Exact dimer ground states of a spin-½ chain with two dimers per cell

Each cell n ∈ ℤ has spins aₙ, bₙ, cₙ and dₙ of length ½ (ħ = 1), in that order. With Tₙ = aₙ + bₙ and Uₙ = cₙ + dₙ,

H = D + λV, D = Σₙ [0.5 Tₙ² + 0.5 Uₙ²], V = Σₙ [aₙ₊₁·Tₙ + dₙ·Uₙ₊₁ + bₙ₊₁·Uₙ].

Singlets on these dimers have energy 0. Bracket the range −λ₋ ≤ λ ≤ λ₊ in which no state is lower.

Bounds are rounded outwards (lower ones down, upper ones up), but values after ≈ are rounded to the nearest. Percentages come from the printed bounds.

If C is a spin, or a sum of spins, outside a dimer of total spin T, and has length at most ℓ, then −r T²/2 ≤ C·T ≤ ℓ T²/2, with r = 1 for ℓ = ½ and ℓ + 1 otherwise, the triplet being the worst case. H ≥ 0 as long as each dimer's term in D pays for its terms in λV.

For λ > 0, the terms of V, grouped by dimer, obey aₙ₊₁·Tₙ ≥ −Tₙ²/2 and (dₙ₋₁ + bₙ₊₁)·Uₙ ≥ −2 Uₙ²/2, so λ₊ ≥ 1/2. H is also the sum of the translates of

0.26 T₂² + 0.24 T₃² + 0.36 U₂² + 0.14 U₃² + λ[a₃·T₂ + 0.38 d₁·U₂ + 0.62 d₂·U₃ + b₃·U₂],

which on d₁…d₃ first turns negative at |λ| = 0.6588 for total spin ½, 0.6620 for 3/2, 0.8485 for 5/2 and 5.0309 for 7/2 (and no sooner for any other), so λ₊ ≥ 0.658.

Any state with ⟨λV⟩ < 0 wins once |λ| > ⟨D⟩/|⟨V⟩|. Trial states that gained little or nothing are left out. As a product state that repeats every two cells, couple a₁ with a₂ to a singlet, so that ⟨a₁·a₂⟩ = −3/4; couple d₁ + b₃ (spin 1) with c₂ to total spin ½, pointing up, so that, for example, ⟨d₁·c₂⟩ = −1/2, ⟨dᶻ₁⟩ = 1/3 and ⟨cᶻ₂⟩ = −1/6; likewise d₂ + b₄ with c₃, pointing down. Per cell this has ⟨D⟩ = 14/9 and ⟨V⟩ = −115/72, so λ₊ ≤ 112/115 ≈ 0.9739. The best state of a finite run, with singlets elsewhere, gives λ₊ ≤ 0.8907 on c₁…b₃ (total spin 0) and 0.8293 on c₁…b₄ (0). Matrix-product states of bond dimension χ give λ₊ ≤ 1.0564/1.3957 ≤ 0.7569 (χ = 8), 0.9990/1.3443 ≤ 0.7432 (χ = 16) and 1.0078/1.3586 ≤ 0.7418 (χ = 32). The shares printed above for d₁…d₃ are rounded, so its optimized bound below is higher. Sharing each term among its copies in a cluster, equally or optimally, gives these lower bounds on λ₊:

best cluster tried of each length | equal shares | optimized | short of 0.7418 by | time
c₁…a₃ | 0.619 | 0.632 | 15% | 0.02 s
c₁…b₃ | 0.5839 | 0.641 | 14% | 0.03 s
d₁…d₃ | 0.514 | 0.661 | 11% | 0.05 s
d₁…a₄ | 0.449 | 0.698 | 5.9% | 0.1 s
c₁…a₄ | 0.606 | 0.710 | 4.3% | 0.5 s
c₁…b₄ | 0.650 | 0.7129 | 3.9% | 3 s

So 0.7129 ≤ λ₊ ≤ 0.7418. The lower bound comes from the row c₁…b₄, and the upper from the state with χ = 32, by separate certificates that are not printed.

For λ < 0, the terms of −V, grouped by dimer, obey −aₙ₊₁·Tₙ ≥ −(1/2) Tₙ²/2 and −(dₙ₋₁ + bₙ₊₁)·Uₙ ≥ −Uₙ²/2, so λ₋ ≥ 1. H is also the sum of the translates of

0.5 T₂² + 0.225 U₁² + 0.275 U₂² + λ[a₃·T₂ + d₁·U₂ + b₂·U₁],

which on c₁…a₃ first turns negative at |λ| = 1.1850 for total spin ½, 1.1577 for 3/2, 1.1478 for 5/2 and 1.3333 for 7/2, so λ₋ ≥ 1.147.

As a product state that repeats every cell, point a₁, b₁, c₁, d₁ up. Per cell this has ⟨D⟩ = 2 and ⟨V⟩ = 3/2, so λ₋ ≤ 4/3. Finite runs give λ₋ ≤ 1.3315 on c₁…b₄ (total spin 1). Matrix-product states give λ₋ ≤ 1.22575/0.99151 ≤ 1.2363 (χ = 8) and 1.20711/0.97767 ≤ 1.2347 (χ = 16). Clusters give these lower bounds on λ₋:

best cluster tried of each length | equal shares | optimized | short of 1.2347 by | time
c₁…a₃ | 1.114 | 1.147 | 7.1% | 0.02 s
c₁…b₃ | 0.962 | 1.183 | 4.2% | 0.03 s
b₁…b₃ | 0.962 | 1.183 | 4.2% | 0.04 s
a₁…b₃ | 0.932 | 1.185 | 4.0% | 0.1 s
d₁…b₄ | 1.120 | 1.194 | 3.3% | 0.5 s
c₁…b₄ | 1.053 | 1.207 | 2.2% | 2 s

So 1.207 ≤ λ₋ ≤ 1.2347. The lower bound comes from the row c₁…b₄, and the upper from the state with χ = 16, by separate certificates that are not printed.